A donor beside a square quantum well

An electron between hard walls at z = 0 and 1.5 has H = ½p² − 1/r, with r measured from z = −0.375 on the axis, in effective atomic units. In the continuum, enclose E, the second level with L_z = 0, measured from (2/9)π².

Bounds are rounded outwards (lower ones down, upper ones up), with the costs Δ rounded down, and θ and the lowest K up. Percentages come from the printed bounds, and the one after “at most” is rounded up.

With ρ the distance in the plane, 1/r ≤ 1/ρ gives the two-dimensional level n = 3/2, E ≥ −2/9.

Subband n is sin(nπz/1.5). The next six subbands, 2, 3, 4, 5, 6 and 7, cost 3, 8, 15, 24, 35 and 48 times (2/9)π² more than the lowest, or at least Δ = 6.57, 17.5, 32.8, 52.6, 76.7 and 105. Hydrogen's ground state gives ⟨1/r⟩ ≤ √(2⟨K⟩) for the whole kinetic energy K. The ratio of that bound to K's excess over the threshold falls as K grows. So in the higher subbands it is greatest at their lowest K, about 8.78, where it's √17.56/6.57 ≤ θ = 0.64. So 0.36Δ is left after the attraction. Let V(ρ) be the elements of 1/r from the lowest subband, with V₁ the diagonal one. Keeping that subband alone, the planar well of depth V₁ bounds E from above. Completing a square with each higher subband's remaining cost gives the deeper well W = V₁ + ΣV²/(0.36Δ), which bounds it from below. The table shows three of the V. Its W sums five, unrounded, and charges the rest of the variance to the sixth Δ.
ρ | 1/ρ | V₁ | V to 2 | V to 3 | V to 4 | variance of 1/r | W | 0.8/ρ + 0.045
0.06 | 16.7 | 0.948 | 0.25 | 0.076 | 0.044 | 0.070 | 0.975 | 13.4
0.1 | 10.0 | 0.944 | 0.24 | 0.074 | 0.043 | 0.068 | 0.971 | 8.05
0.2 | 5.00 | 0.929 | 0.23 | 0.067 | 0.038 | 0.061 | 0.953 | 4.05
0.4 | 2.50 | 0.876 | 0.19 | 0.047 | 0.026 | 0.041 | 0.893 | 2.05
0.7 | 1.43 | 0.773 | 0.13 | 0.021 | 0.012 | 0.018 | 0.780 | 1.19
1 | 1.00 | 0.671 | 0.088 | 0.0073 | 0.0062 | 0.0079 | 0.674 | 0.845
2 | 0.500 | 0.435 | 0.024 | −0.0011 | 0.0015 | 6.0e-4 | 0.435 | 0.445
5 | 0.200 | 0.195 | 0.0022 | −2.7e-4 | 1.7e-4 | 5.1e-6 | 0.195 | 0.205
9 | 0.111 | 0.110 | 4.1e-4 | −5.5e-5 | 3.2e-5 | 1.7e-7 | 0.110 | 0.134
20 | 0.0500 | 0.0499 | 3.8e-5 | −5.3e-6 | 3.0e-6 | 1.5e-9 | 0.0499 | 0.0850
The last column is proved to exceed W, so E ≥ −0.045 − 0.8²/(2·1.5²) ≥ −0.188. The mean squared separation along z is 2.25·(31/48 − 0.5/π²) ≈ 1.34, so far out V₁ ≈ 1/ρ − 0.670/ρ³.

Fine staircases put V₁'s level between −0.117968 and −0.117713, so E ≤ −0.117713. All the V² add up to the variance of 1/r in the lowest subband, so W's sum can stop after a few terms, with the remainder charged to the next Δ:
terms | next Δ | lower | gap/binding | seconds
0 | 6.57 | −0.118482 | 0.65% | 0.7
1 | 17.5 | −0.118462 | 0.64% | 0.7
2 | 32.8 | −0.118460 | 0.63% | 0.7
3 | 52.6 | −0.118460 | 0.63% | 0.7
5 | 105 | −0.118460 | 0.63% | 0.7
So one subband misses at most 0.64% of the binding energy, which is taken at the upper bound. The staircases' own error is 34% of the last gap.

The one-subband state has ⟨ρ⟩ ≈ 6.34 and ⟨V₁⟩ ≈ 0.198, and ⟨V²⟩/Δ is 0.0011/6.57 ≈ 1.7e-4 for 2, 5.2e-5/17.5 ≈ 3.0e-6 for 3, 1.7e-5/32.8 ≈ 5.2e-7 for 4, 3.0e-6/52.6 ≈ 5.7e-8 for 5 and 1.6e-6/76.7 ≈ 2.1e-8 for 6 (uncertified).

Moving the donor (at the centre only odd n couple):
its z | θ | lower | upper | gap/binding
0.75 | 0.36 | −0.17849 | −0.17476 | 2.1%
0.5625 | 0.64 | −0.1817 | −0.1700 | 6.9%
0.375 | 0.64 | −0.1720 | −0.1584 | 8.6%
0.1875 | 0.64 | −0.15133 | −0.14499 | 4.4%
0 | 0.64 | −0.13589 | −0.13363 | 1.7%
−0.375 | 0.64 | −0.118460 | −0.117713 | 0.63%